Twelve spin-polarized fermions on Haldane's sphere at 2l = 21 with dipolar repulsion

N = 12 spin-polarized fermions share the 22 orbitals of one Landau level on a sphere, a finite shell with l = 21/2. That is the value 2l = 2 N − 3 of the Moore–Read ν = 1/2 state. With n_m the number of pairs of angular momentum 2l − m (m odd), and Haldane's pseudopotentials V_m as coefficients,
H = 2.483 n₁ + 0.3341 n₃ + 0.1579 n₅ + 0.101 n₇ + 0.0745 n₉ + 0.06 n₁₁ + 0.0512 n₁₃ + 0.0457 n₁₅ + 0.0422 n₁₇ + 0.0402 n₁₉ + 0.0394 n₂₁.
These are the rounded values for 10/r³ in the n = 0 Landau level, with r the chord in magnetic lengths ℓ and radius √(21/2). There is no neutralizing background. Bound the ground-state energy E.

Bounds are rounded outwards (lower ones down, upper ones up), and the certificate's constant down. Gaps come from the printed numbers.

The 11 numbers n_m ≥ 0 sum to 66. Spread evenly over the pair states they give 36.43, the mean energy of all 646,646 states. The occupations 1100001111110000011110 of the L_z orbitals give E ≤ 28.92. An unrestricted determinant (0.1 s) gives E ≤ 27.71. The best vector in 16,660 occupation states (1 s) gives E ≤ 24.07. Gaps to the best upper bound are given as shares of the 12.36 gained below that mean.

Minimizing ⟨H⟩ over mean n_m, under conditions that every state obeys, bounds E from below. The rank-k density multipole has the square G_k = 12 + 2 Σ R_k(m) n_m ≥ 0, where the 6j symbol in R_k(m) = 22(−1)^m{21/2 21/2 21−m; 21/2 21/2 k} makes it a polynomial in x = (21 − m)(22 − m)/241.5 − 1: R₁ = x, R₂ = (483 x² + 2 x − 161)/320. The ten holes form h_m = n_m − (1/11) w_m ≥ 0 pairs in a channel of w_m states, so n₁ ≥ 41/11, n₃ ≥ 37/11, n₅ ≥ 3 and so on.
With G₁ alone, the minimum 7.24 has n₅ = 315/31 and n₇ ≈ 55.84, where R₁ ≈ 0.126, −0.130 and G₁ = 0. Dually, with rounded multipliers, every V_m ≥ 0.1299 + 0.2216 R₁, and Σ R_k n_m ≥ −6, so E ≥ 66·0.1299 − 6·0.2216 ≥ 7.24.
With G₁ and G₂ alone, the minimum 10.50 has n₃ = 207/19, n₅ ≈ 39.57 and n₂₁ ≈ 15.53, where R₂ ≈ −0.239, −0.478, 1.000 and G₁ = G₂ = 0. Dually, again with rounded multipliers, every V_m ≥ 0.2180 + 0.4139 R₁ + 0.2352 R₂, so E ≥ 66·0.2180 − 6·0.6491 ≥ 10.49.
With G₁, …, G₃ alone, the minimum 12.76 has n₃ ≈ 31.26, n₅ ≈ 4.00, n₁₁ ≈ 13.12 and n₁₃ ≈ 17.63, where R₃ ≈ −0.454, −0.198, 0.420, 0.197 and G₁ = G₂ = G₃ = 0.
With G₁, …, G₄ alone, the minimum 16.47 has n₁ ≈ 1.91, n₃ ≈ 28.48, n₉ ≈ 13.99, n₁₁ ≈ 16.07 and n₂₁ ≈ 5.56, where R₄ ≈ −0.362, −0.180, −0.010, −0.349, 1.000 and G₁ = G₂ = G₃ = G₄ = 0.
Each row gives the bound, and the multipole that its minimum violates most, both from unrounded n_m.
conditions | E ≥ | gap | worst multipole | time
G_k, k ≤ 1 | 7.24 | 136% | G₂ = −51 | <1 ms
G_k, k ≤ 2 | 10.50 | 110% | G₁₃ = −45 | <1 ms
G_k, k ≤ 3 | 12.76 | 92% | G₄ = −21 | <1 ms
G_k, k ≤ 4 | 16.47 | 61% | G₁₁ = −18 | <1 ms
G_k, k ≤ 5 | 16.47 | 61% | G₁₁ = −18 | 1 ms
G_k, k ≤ 6 | 16.47 | 61% | G₁₁ = −18 | 1 ms
G_k, k ≤ 8 | 16.47 | 61% | G₁₁ = −18 | 2 ms
G_k, k ≤ 10 | 17.32 | 55% | G₁₁ = −11 | 3 ms
G_k, k ≤ 12 | 18.80 | 43% | all ≥ 0 | 3 ms
all G_k, holes | 19.57 | 36% | all ≥ 0 | 9 ms

A rounded certificate for the full linear program subtracts
0.264 G₁ + 0.203 G₂ + 0.096 G₃ + 0.023 G₄ + 0.002 G₁₀ + 0.001 G₁₁ + 0.002 G₁₉ + 1.684 h₁ + 0.006 h₇
from H, leaving the constant −0.7995 and pair energies ≥ 0.3078. So E ≥ 66·0.3078 − 0.7995 ≥ 19.51. The best trial state's excess of 4.56 over that sits, by unrounded values, in h₁ (85%), G₃ (6%) and G₂ (4%), with the other 5% in smaller terms. The unrounded certificate, which isn't printed, proves the stronger 19.57.

For cubic O, O†O + OO† has no three-body part, so it constrains the n_m too. Its positivity for O = a†a†a† (T1: 27 blocks up to 4×4, 40 ms) gives 21.21 (gap 23%). Adding O = a†a†a (T2: 31 blocks up to 11×11, 70 ms) gives 23.35 (gap 5.8%). In all, 23.35 ≤ E ≤ 24.07, with the lower bound from the run with T2, whose own certificate isn't printed.

The mean n_m for m ≤ 19 at each optimum, and the structure factor from all the unrounded n_m (uncertified):
m | x | spread evenly | linear program | + T1, T2 | best trial
1 | 0.74 | 11.71 | 3.73 | 5.67 | 6.02
3 | 0.42 | 10.57 | 20.27 | 16.53 | 16.07
5 | 0.13 | 9.43 | 10.33 | 9.75 | 9.21
7 | −0.13 | 8.29 | 2.64 | 6.11 | 6.56
9 | −0.35 | 7.14 | 4.63 | 6.81 | 7.54
11 | −0.54 | 6.00 | 11.37 | 7.33 | 7.38
13 | −0.70 | 4.86 | 7.54 | 5.89 | 5.39
15 | −0.83 | 3.71 | 2.03 | 4.05 | 3.54
17 | −0.92 | 2.57 | 0.82 | 2.38 | 2.39
19 | −0.98 | 1.43 | 1.94 | 1.23 | 1.54
G_k/12 for k = 1, …, 12, linear program: 0, 0, 0, 0, 1.76, 2.27, 0.25, 0.84, 0.32, 0, 0, 0.17.
+ T1, T2: 0.00, 0.07, 0.18, 0.36, 1.38, 1.35, 0.81, 0.55, 0.36, 0.24, 0.20, 0.26.
Best trial: 0.00, 0.08, 0.23, 0.45, 1.14, 1.40, 0.79, 0.54, 0.35, 0.25, 0.22, 0.30.

Adding ⟨H⟩ ≤ 24.07 and extremizing each quantity proves that every ground state has 5.66 ≤ ⟨n₁⟩ ≤ 6.09, 15.16 ≤ ⟨n₃⟩ ≤ 17.29, 9.48 ≤ ⟨G₆⟩ ≤ 23.22 and G₁ ≤ 0.873. As L(L + 1) = 120.75 G₁, its angular momentum is L ≤ 9, out of a possible 60.